A dilute three-dimensional Bose gas with two repulsive steps

Spinless bosons fill space, with ħ = mass = 1 and a pair potential v(r) that is 9 up to r = 0.5, 2.25 up to r = 1 and 0 beyond. We bound the ground-state energy per particle, e, in the thermodynamic limit, at the densities n = 0.00002, n = 2×10⁻⁸, n = 5×10⁻⁹ and n = 10⁻¹⁶.

Bounds on e are rounded outwards (lower ones down, upper ones up), and the gaps between them come from the printed numbers. Each k² is rounded down.

Solve ∇²f = vf outwards, with sinh(κr)/r and cosh(κr)/r, κ = √v: κ = 3 gives f′/f = 1.314 at r = 0.5 and κ = 1.5 gives f′/f = 0.77543 at r = 1. Matching 1 − a/r gives the scattering length a = 0.77543/1.77543 = 0.43676. Energies marked * are in units of the dilute limit, 2πna. The mean field would give e* ≤ 2.362.

Dyson's lemma. If −∇²f + vf = k²f has f > 0 and f′ ≥ 0 up to R, then integrating along rays in the other particles' Voronoi cells gives H ≥ k²X/2, where X counts the particles with a neighbour within R. The others form a packing, so their share is at most √2/(nR³) (Hales), and e ≥ k²(1 − share)/2.

From above, take such an f with f′(b) just above 0, scaled to 1 from b on. Its product over pairs has e = (n/2)∫g(v − ½∇²ln f) (Jackson–Feenberg). The bracket is nonnegative, and as f ≤ 1 the pair distribution obeys g ≤ f²/(1 − h)², with h = n∫(1 − f²). So e ≤ e₂/(1 − h)², where e₂ = (n/2)∫(f′² + vf²).

Quantity | n = 0.00002 | n = 2×10⁻⁸ | n = 5×10⁻⁹ | n = 10⁻¹⁶
na³ | 1.67×10⁻⁶ | 1.67×10⁻⁹ | 4.17×10⁻¹⁰ | 8.33×10⁻¹⁸
R | 51 | 530 | 860 | 320000
k² | 0.00001 | 8.81×10⁻⁹ | 2.06×10⁻⁹ | 3.99×10⁻¹⁷
packed share | 0.533 | 0.475 | 0.445 | 0.4316
e* ≥ | 0.0425 | 0.0421 | 0.0416 | 0.0413
b | 20 | 200 | 300 | 100000
h | 0.00889 | 0.000881 | 0.000495 | 1.10×10⁻⁶
e₂* | 1.02678 | 1.0026 | 1.00175 | 1.0000
e* ≤ | 1.0453 | 1.0044 | 1.0028 | 1.0001

Cells (Lieb–Yngvason). In Neumann cells of side ℓ, keep a share η of the kinetic energy, with gap Δ = ηπ²/(2ℓ²), and turn the rest into UX, with U = (1 − η)k²/2. In the constant state |0⟩ of p particles, let q be the chance that a pair is within R, and q₀ ≤ 1 its value without walls. Then ⟨X⟩ ≥ x = p(q/q₀)(1 − (1 − q₀)^(p−1)), and counting pairs gives ⟨X²⟩/⟨X⟩ ≤ w = min(p, p(p − 1)q[2 + (p − 2)(4q₀ + (p − 3)q)]/x). Since X ≥ X|0⟩⟨0|X/⟨X⟩, the cell's energy Eₚ is at least the smaller root of E² − (Δ + Uw)E + ΔUx, and E₁ = 0. If Eₚ ≥ μp − c up to a p at which Eₚ ≥ μp, superadditivity extends that to all p, and e ≥ μ − c/(nℓ³). The tables show a few p, and their x, w and Eₚ* use unrounded inputs.

n = 0.00002: ℓ = 53, R = 17, k² = 0.000279 and η = 0.36 give Δ* = 11.5, U* = 1.63 and q = 0.09360. Take μ* = 0.3917.
p | 2 | 6 | 10
x | 0.1872 | 2.132 | 4.996
w | 2.000 | 6.000 | 10.00
Eₚ* | 0.2414 | 2.081 | 3.924
Eₚ* − μ*p | −0.542 | −0.2692 | 0.007
The worst of all p ≤ 10 is p = 2, so e* ≥ 0.3917 − 0.542/2.97754, which certifies 0.209.

n = 2×10⁻⁸: ℓ = 660, R = 130, k² = 6×10⁻⁷ and η = 0.22 give Δ* = 45.4, U* = 4.26 and q = 0.02538. Take μ* = 0.7616.
p | 2 | 5 | 11 | 16
x | 0.05076 | 0.4838 | 2.422 | 4.899
w | 2.000 | 2.661 | 5.740 | 10.46
Eₚ* | 0.1828 | 1.701 | 7.520 | 12.19
Eₚ* − μ*p | −1.3404 | −2.107 | −0.8576 | 0.0044
The worst of all p ≤ 16 is p = 5, so e* ≥ 0.7616 − 2.107/5.74992, which certifies 0.395.

n = 5×10⁻⁹: ℓ = 1200, R = 190, k² = 1.91×10⁻⁷ and η = 0.22 give Δ* = 54.9, U* = 5.43 and q = 0.01382. Take μ* = 0.7944.
p | 2 | 4 | 8 | 16 | 23
x | 0.02764 | 0.1631 | 0.7365 | 2.958 | 5.898
w | 2.000 | 2.197 | 2.957 | 6.109 | 10.91
Eₚ* | 0.1255 | 0.7357 | 3.242 | 11.52 | 18.36
Eₚ* − μ*p | −1.4633 | −2.4419 | −3.1132 | −1.1904 | 0.0888
The worst of all p ≤ 23 is p = 8, so e* ≥ 0.7944 − 3.1132/8.64, which certifies 0.434.

n = 10⁻¹⁶: ℓ = 860000, R = 46000, k² = 1.34×10⁻¹⁴ and η = 0.047 give Δ* = 1140, U* = 23.3 and q = 0.0006031. Take μ* = 1.622.
p | 2 | 31 | 63 | 159 | 255
x | 0.001206 | 0.5557 | 2.310 | 14.41 | 36.06
w | 2.000 | 2.588 | 4.450 | 18.05 | 44.53
Eₚ* | 0.02697 | 12.41 | 51.41 | 304.6 | 612.0
Eₚ* − μ*p | −3.21703 | −37.872 | −50.776 | 46.702 | 198.39
The worst of all p ≤ 255 is p = 63, so e* ≥ 1.622 − 50.776/63.6056, which certifies 0.823.

Result | n = 0.00002 | n = 2×10⁻⁸ | n = 5×10⁻⁹ | n = 10⁻¹⁶
e* ≥, cells reoptimized for Temple's Ux(Δ − Uw)/(Δ − Ux) | 0.179 | 0.350 | 0.410 | 0.821
best gap/upper bound | 80% | 61% | 57% | 18%